Ground-state bootstrap of a soft mode with three components

On the whole of ℝ³, with ħ = 1, H = ½(p_x² + p_y² + p_z²) + V and
  V = 0.5(x² + y² + z²) + 0.5(x² + y² + z²)² − xy.
Bound the ground energy E₀ on both sides.

Bounds, including derived ones, are rounded outwards (lower ones down, upper ones up). Widths, growth factors and percentages come from the printed numbers, and keep two significant digits.

Expanded, V = 0.5x⁴ + x²y² + x²z² + 0.5y⁴ + y²z² + 0.5z⁴ + 0.5x² − xy + 0.5y² + 0.5z². The ground state is invariant under z → −z, (x, y) → (−x, −y) and (x, y) → (y, x). The partial derivatives of V are
  V_x = 2x³ + 2xy² + 2xz² + x − y
  V_y = 2x²y + 2y³ + 2yz² − x + y
  V_z = 2x²z + 2y²z + 2z³ + z
Stationarity, ⟨[H, O]⟩ = 0, gives
  O = xp_x: ⟨p_x²⟩ = 2⟨x⁴⟩ + 2⟨x²y²⟩ + 2⟨x²z²⟩ + ⟨x²⟩ − ⟨xy⟩
  O = zp_z: ⟨p_z²⟩ = 2⟨x²z²⟩ + 2⟨y²z²⟩ + 2⟨z⁴⟩ + ⟨z²⟩
So E₀ = ⟨ε⟩, with ε = 1.5x⁴ + 3x²y² + 3x²z² + 1.5y⁴ + 3y²z² + 1.5z⁴ + x² − 2xy + y² + z².

Every state has ⟨O†O⟩ ≥ 0, and the ground state also has ⟨O†[H, O]⟩ ≥ 0, as O cannot lower its energy. For O = ∂_x + W, with a polynomial W, these are ⟨P⟩ ≥ 0 and ⟨N⟩ ≥ 0, where
  P = xV_x + W² − W_x, N = ½V_xx − 2WV_x + 0.5|∇W|², and likewise in the other variables.

From below:
  O = ∂_x + 1.7x − 0.3y: P₁ = 2x⁴ + 2x²y² + 2x²z² + 3.89x² − 2.02xy + 0.09y² − 1.7
  O = ∂_y − 0.3x + 1.7y: P₂ = 2x²y² + 2y⁴ + 2y²z² + 0.09x² − 2.02xy + 3.89y² − 1.7
  O = ∂_z + 1.7z: P₃ = 2x²z² + 2y²z² + 2z⁴ + 3.89z² − 1.7
  ε − 0.5P₁ − 0.5P₂ − 0.5P₃ = 0.5x⁴ + x²y² + x²z² + 0.5y⁴ + y²z² + 0.5z⁴ − 0.99x² + 0.02xy − 0.99y² − 0.945z² + 2.55
This equals 2.04 + Σ vᵀGv, where the positive pivots of G's Gaussian elimination show that it is a sum of squares:
  v = (z², y², xy, x², 1), G = [0.5, 0.4615, −0.018, 0.4615, −0.4725; 0.4615, 0.5, 0, 0.49, −0.495; −0.018, 0, 0.02, 0, 0.01; 0.4615, 0.49, 0, 0.5, −0.495; −0.4725, −0.495, 0.01, −0.495, 0.51], pivots ≈ 0.50, 0.074, 0.016, 0.018, 0.0099
  v = (yz, xz), G = [0.077, 0.018; 0.018, 0.077], pivots ≈ 0.077, 0.073
Hence E₀ ≥ 2.04.

From above:
  O = ∂_x + 2.2x: N₄ = −8.8x⁴ − 8.8x²y² − 8.8x²z² − 1.4x² + 4.4xy + y² + z² + 2.92
  O = ∂_y + 2.2y: N₅ = −8.8x²y² − 8.8y⁴ − 8.8y²z² + x² + 4.4xy − 1.4y² + z² + 2.92
  O = ∂_z + 2.1z: N₆ = −8.4x²z² − 8.4y²z² − 8.4z⁴ + x² + y² − 1.2z² + 2.705
  −ε − 0.23N₄ − 0.23N₅ − 0.24N₆ = 0.524x⁴ + 1.048x²y² + 1.04x²z² + 0.524y⁴ + 1.04y²z² + 0.516z⁴ − 1.148x² − 0.024xy − 1.148y² − 1.172z² − 1.9924
This equals −2.67 + Σ vᵀGv:
  v = (z², y², xy, x², 1), G = [0.516, 0.505, 0.01, 0.505, −0.586; 0.505, 0.524, 0, 0.5, −0.574; 0.01, 0, 0.048, 0, −0.012; 0.505, 0.5, 0, 0.524, −0.574; −0.586, −0.574, −0.012, −0.574, 0.6776], pivots ≈ 0.52, 0.030, 0.045, 0.027, 0.012
  v = (yz, xz), G = [0.03, −0.01; −0.01, 0.03], pivots ≈ 0.030, 0.027
Hence E₀ ≤ 2.67.

Give weight 1 to x, y and z and weight 2 to each momentum. Both conditions, for all O up to a total weight, and stationarity, for products of two such O, form a semidefinite program in the moments. Its least and greatest ⟨H⟩ bound E₀, and its duals are checked exactly. The width between the bounds is relative to the zero-point energy, E₀ − min V ≈ 2.31.

constraints | free moments | lower | upper | width | seconds
⟨V⟩ with position moments only | 9 | −0.0001 | none | — | 0.03
weight 2, without ⟨O†[H, O]⟩ ≥ 0 | 9 | 2.07 | none | — | 0.03
weight 2 (13 operators) | 9 | 2.07 | 2.63 | 0.24 | 0.06
weight 3 (32 operators) | 22 | 2.3056 | 2.332 | 0.011 | 0.1
weight 4 (71 operators) | 43 | 2.3069373 | 2.30705 | 4.9×10⁻⁵ | 0.4
weight 5 (140 operators) | 81 | 2.30693958 | 2.30693961 | 1.3×10⁻⁸ | 2

Trial states give E₀ ≤ 2.331 (Hartree product) and E₀ ≤ 2.30693959 (24 oscillator states a variable). The bootstrap's upper bound passes the first at weight 4.

With constraints left out at weight 4, each bound's distance from the opposite end of the best interval, [2.30693958, 2.30693959], grows by the factor in brackets:

restriction | lower | upper
no O above weight 2 mixes three variables | 2.3069354 (×1.8) | 2.30710 (×1.5)
⟨O†O⟩ only without momenta | 2.276 (×14000) | 2.319 (×110)
⟨O†O⟩ only to weight 3 | 2.30627 (×290) | 2.3100 (×28)
no O of weight 4 acts on x or y | 2.30595 (×430) | 2.329 (×200)
no O of weight 4 acts on z | 2.30649 (×200) | 2.319 (×110)

The same constraints bound other means. The further columns are uncertified.

mean of | certified at weight 4 | a loose optimum at weight 2, without ⟨O†[H, O]⟩ ≥ 0 | Hartree product state
x² | [0.27270, 0.27278] | 0.31 | 0.27
z² | [0.26642, 0.26648] | 0.30 | 0.27
xy | [0.03538, 0.03544] | 0.057 | 0 within 10⁻⁴
y²z² | [0.06881, 0.06886] | 0.056 | 0.070
x⁴ | [0.21090, 0.21093] | 0.18 | 0.20
p_x² | [0.94124, 0.94131] | 0.83 | 0.95

O = x + y − 0.05x³ − 0.06x²y − 0.06xy² − 0.05xz² − 0.05y³ − 0.05yz² has zero mean, ⟨O[H, O]⟩ ≤ 0.8623 and ⟨O²⟩ ≥ 0.5339, so E₁ − E₀ ≤ 1.616 (diagonalization gives 1.614). The variance of z is at least 0.266, so the dipole sum rule makes its polarizability at least 4 × 0.266² ≥ 0.283. A Gaussian with variances 0.26, 0.26 and 0.26 gives E₀ ≤ 2.3394, above the best upper bound by 1.4% of the zero-point energy.